A Delsarte–Yudin test of orthogonal simplices with 4 and 6 vertices as a ground state of 1/r² on S⁷

N = 10 classical particles lie on the unit sphere in ℝ⁸, and r is the chord between two. The energy E sums 1/r² over all 45 pairs, and E₀ is its minimum. The candidate is the vertices of regular simplices of 4 and 6 points, centred at 0 in mutually orthogonal subspaces.

Bounds are rounded outwards (lower ones down, upper ones up) after allowing for numerical error, which can move even a round value. Unlike other decimals, differences from a bound (also as percentages) use its printed value.

The simplices contain 6 pairs with inner product −1/3 and 15 pairs with inner product −1/5, and the other 24 pairs are orthogonal.

With t = x·y = 1 − r²/2, a pair has f(t) = 1/(2 − 2t). The zonal polynomials of S⁷ are P₁ = t, P₂ = (8t² − 1)/7, P₃ = (10t³ − 3t)/7, P₄ = (40t⁴ − 20t² + 1)/21, P₅ = (56t⁵ − 40t³ + 5t)/21, … Decimals are calculated from unrounded values, and then rounded.
t | partners n (mean) | f | P₂ | P₃ | P₄ | P₅
−1/3 | 6/5 | 3/8 | −1/63 | 17/189 | −59/1701 | −101/5103
−1/5 | 3 | 5/12 | −17/175 | 13/175 | 11/875 | −727/21875
0 | 24/5 | 1/2 | −1/7 | 0 | 1/21 | 0
So E/N = ½ Σ n f = 41/20. The candidate's structure factors S_k = 1 + Σ n P_k are S₁ = 0, S₂ = 2/525, S₃ = 2096/1575, S₄ = 86798/70875, S₅ = 0.87655, so it's a 1-design. Any configuration's S_k are sums of squares, and for h = Σ c_k P_k,
2E/N = 10c₀ − h(1) + Σ n (f − h) + Σ_(k≥1) c_k S_k.
A bound needs h ≤ f and c₁, c₂, … ≥ 0.

Interpolating f at its own −1/3, −1/3, −1/5, −1/5, 0, 0 gives Newton coefficients 3/8, 9/32, 15/64, 25/128, 25/128, 25/128, and h = 10645/18432 + (10291/15360) P₁ + (11305/18432) P₂ + (2519/5760) P₃ + (217/1024) P₄ + (75/1024) P₅. It proves E₀/N ≥ 1.5959, and misses the candidate by (c₂S₂ + c₃S₃ + c₄S₄ + c₅S₅)/2 ≈ 0.454.

In an ideal 2-design, the 9 partners would have Σt = −1, Σt² = 1/4. Radau quadrature puts them at −1 and the root of 32t + 3, with weights 0.17, 8.83. The divided differences of f at −1, −3/32, −3/32 are
order 0: 1/4, 16/35, 16/35
order 1: 8/35, 512/1225
order 2: 256/1225
Newton's products expand as
t + 1 = 1 + P₁
(t + 1)(t + 3/32) = 7/32 + (35/32) P₁ + (7/8) P₂
So h = 367/700 + (16/35) P₁ + (32/175) P₂. The slack f − h = (256/1225)(t + 1)(t + 3/32)²/(1 − t) is nonnegative on [−1, 1). Hence E₀/N ≥ (10c₀ − h(1))/2 = (10 × 367/700 − 163/140)/2, and
2.0392 ≤ E₀/N ≤ 2.0500.

These bounds differ by 0.0108, which is 1.7% of the 0.650 saved over random positions. Of the slack, 33.6% comes from t = −1/3, 22.0% from t = −1/5, 41.1% from t = 0 and 3.3% from S₂. The best of 100 numerical descents has the candidate's energy, to 0.01% of the gap, so its optimality is left open here.

Lower degrees give 2.024 (degree 1, contacts at −0.111).